The scattering length of the potential (1 + 4r)e^(−r) in the s wave, bounded by its Born series

In the continuum in three dimensions, H = −∇² + g v(r) (ħ = 1, mass ½), with v(r) = (1 + 4r)e^(−r). At zero energy and ℓ = 0 the radial function R approaches 1 − a/r. How tightly do N Born terms confine a at g = −0.091 and g = 0.25, and what changes with v multiplied by e^(−r)?

Bounds are rounded outwards (lower ones down, upper ones up), as is the limit on the eigenvalues x, but coefficients in formulas go to the nearest. Percentages, except shares of μ, come from the printed numbers.

Expand r R = Σ(−g)ⁿfₙ from the free solution f₀ = r. Later orders are bounded and solve −fₙ₊₁″ = v fₙ with fₙ₊₁(0) = 0. Then a = m₀g − m₁g² + m₂g³ − …, with mₙ = fₙ₊₁(∞).

v f₀ = (r + 4r²)e^(−r)
f₁ = 26 − (26 + 17r + 4r²)e^(−r)
m₀ = 26
v f₁ = (26 + 104r)e^(−r) − (26 + 121r + 72r² + 16r³)e^(−2r)
f₂ = 633/4 − (234 + 104r)e^(−r) + (303/4 + 337r/4 + 30r² + 4r³)e^(−2r)
m₁ = 633/4 = 158.25
v f₂ = (633/4 + 633r)e^(−r) − (234 + 1040r + 416r²)e^(−2r) + (303/4 + 1549r/4 + 367r² + 124r³ + 16r⁴)e^(−3r)
f₃ = 250027/243 − (5697/4 + 633r)e^(−r) + (949/2 + 468r + 104r²)e^(−2r) − (76951/972 + 42533r/324 + 679r²/9 + 500r³/27 + 16r⁴/9)e^(−3r)
m₂ = 250027/243 ≈ 1028.918
v f₃ = (250027/243 + 1000108r/243)e^(−r) − (5697/4 + 6330r + 2532r²)e^(−2r) + (949/2 + 2366r + 1976r² + 416r³)e^(−3r) − (76951/972 + 435403r/972 + 48644r²/81 + 8648r³/27 + 2048r⁴/27 + 64r⁵/9)e^(−4r)
f₄ = 69927721/10368 − (250027/27 + 1000108r/243)e^(−r) + (46209/16 + 5697r/2 + 633r²)e^(−2r) − (67301/162 + 17498r/27 + 312r² + 416r³/9)e^(−3r) + (446479/10368 + 1496167r/15552 + 12943r²/162 + 187r³/6 + 158r⁴/27 + 4r⁵/9)e^(−4r)
m₃ = 69927721/10368 ≈ 6744.572
m₄ ≈ 44264.43, m₅ ≈ 290561.7

These are moments of a positive measure μ on the eigenvalues x of the Birman–Schwinger kernel K = √v (−∇²)⁻¹ √v, and a = ∫ g dμ/(1 + gx). Here Tr K = 9, which exceeds each x, so 0 < x < 1/0.111. For g > −0.111, Jensen's inequality for dμ shows that 26g/(1 + 633g/104) is below a for repulsion and above it for attraction. For x dμ it gives a ≤ 26g − (633g²/4)/(1 + 6.50185g). For (1 − 0.111x)dμ, whose mean is (m₁ − 0.111m₂)/(m₀ − 0.111m₁) ≈ 5.22158, it gives a ≥ 20.0622g/(1 + 5.22158g) + 5.93776g/(1 + 1000g/111). With m₀m₂ − m₁² = 6643805/3888, m₀m₃ − m₁m₂ = 21656407/1728 and m₁m₃ − m₂² ≈ 8656.9, the two-point Gauss rule sharpens the first formula to (26g + 32.4389g²)/(1 + 7.33419g + 5.06606g²). Decimals are shown rounded, while these formulas, the Born sums and the bounds use unrounded ones. The tables use such rules for N moments, fixing nodes at the ends of the range as needed (Radau, Lobatto), and gaps are relative to a as found by direct integration.

At g = −0.091 the sector has no bound state, since 0.091 < 0.111:
N | Born sum | lower | upper | gap
1 | −2.366 | −13.14 | −2.36 | 192%
2 | −3.676 | −9.64 | −5.30 | 77%
3 | −4.452 | −6.48 | −5.575 | 16%
4 | −4.914 | −5.697 | −5.59985 | 1.7%
5 | −5.191 | −5.6026 | −5.600352 | 0.040%
6 | −5.356 | −5.600431 | −5.60036668 | 0.0011%
Direct integration (uncertified) gives −5.60036685, so the four-term sum misses by 12% and the Gauss rule by 0.0092%.

At g = 0.25 the series diverges, its radius being below m₀/m₁ ≈ 0.1643:
N | Born sum | lower | upper | gap
1 | 6.500 | 1.99 | 6.50 | 167%
2 | −3.391 | 2.57 | 3.46 | 33%
3 | 12.69 | 2.632 | 2.733 | 3.7%
4 | −13.66 | 2.70696 | 2.724 | 0.63%
5 | 29.57 | 2.70730 | 2.708012 | 0.026%
6 | −41.37 | 2.7079408 | 2.707989 | 0.0018%
Direct integration (uncertified) gives 2.7079427, so the upper bound has 94% of the slack at N = 4.

With v multiplied by e^(−r):
v f₀ = (r + 4r²)e^(−2r)
f₁ = 7/4 − (7/4 + 9r/4 + r²)e^(−2r)
m₀ = 7/4 = 1.75
v f₁ = (7/4 + 7r)e^(−2r) − (7/4 + 37r/4 + 10r² + 4r³)e^(−4r)
f₂ = 187/128 − (35/16 + 7r/4)e^(−2r) + (93/128 + 95r/64 + r² + r³/4)e^(−4r)
m₁ = 187/128 ≈ 1.460938
v f₂ = (187/128 + 187r/32)e^(−2r) − (35/16 + 21r/2 + 7r²)e^(−4r) + (93/128 + 281r/64 + 111r²/16 + 17r³/4 + r⁴)e^(−6r)
f₃ = 40619/31104 − (935/512 + 187r/128)e^(−2r) + (161/256 + 35r/32 + 7r²/16)e^(−4r) − (13517/124416 + 6673r/20736 + 65r²/192 + 67r³/432 + r⁴/36)e^(−6r)
m₂ = 40619/31104 ≈ 1.305909
v f₃ = (40619/31104 + 40619r/7776)e^(−2r) − (935/512 + 561r/64 + 187r²/32)e^(−4r) + (161/256 + 231r/64 + 77r²/16 + 7r³/4)e^(−6r) − (13517/124416 + 47053r/62208 + 2107r²/1296 + 163r³/108 + 35r⁴/54 + r⁵/9)e^(−8r)
f₄ = 12500887/10616832 − (203095/124416 + 40619r/31104)e^(−2r) + (4301/8192 + 935r/1024 + 187r²/512)e^(−4r) − (6517/82944 + 1477r/6912 + 35r²/192 + 7r³/144)e^(−6r) + (269899/31850496 + 265199r/7962624 + 2057r²/41472 + 977r³/27648 + 85r⁴/6912 + r⁵/576)e^(−8r)
m₃ = 12500887/10616832 ≈ 1.177459
Now Tr K = 5/4 = 1.25, so 0 < x < 1/0.8. For g > −0.8, 1.36076g/(1 + 64729g/90396) + 0.389242g/(1 + 5g/4) ≤ a ≤ 7g/4 − (187g²/128)/(1 + 40619g/45441). At g = −0.091 that is −0.1724276 ≤ a ≤ −0.17241925, around the integrated −0.1724200906, a gap of 0.0048% instead of 16%. The Gauss rule (7g/4 + 0.308755g²)/(1 + 1.01125g + 0.0979817g²) gives a ≤ −0.1724200884. Numerically, the largest x is 1/1.107 instead of 1/0.1523, and its share of μ 91% instead of 92%.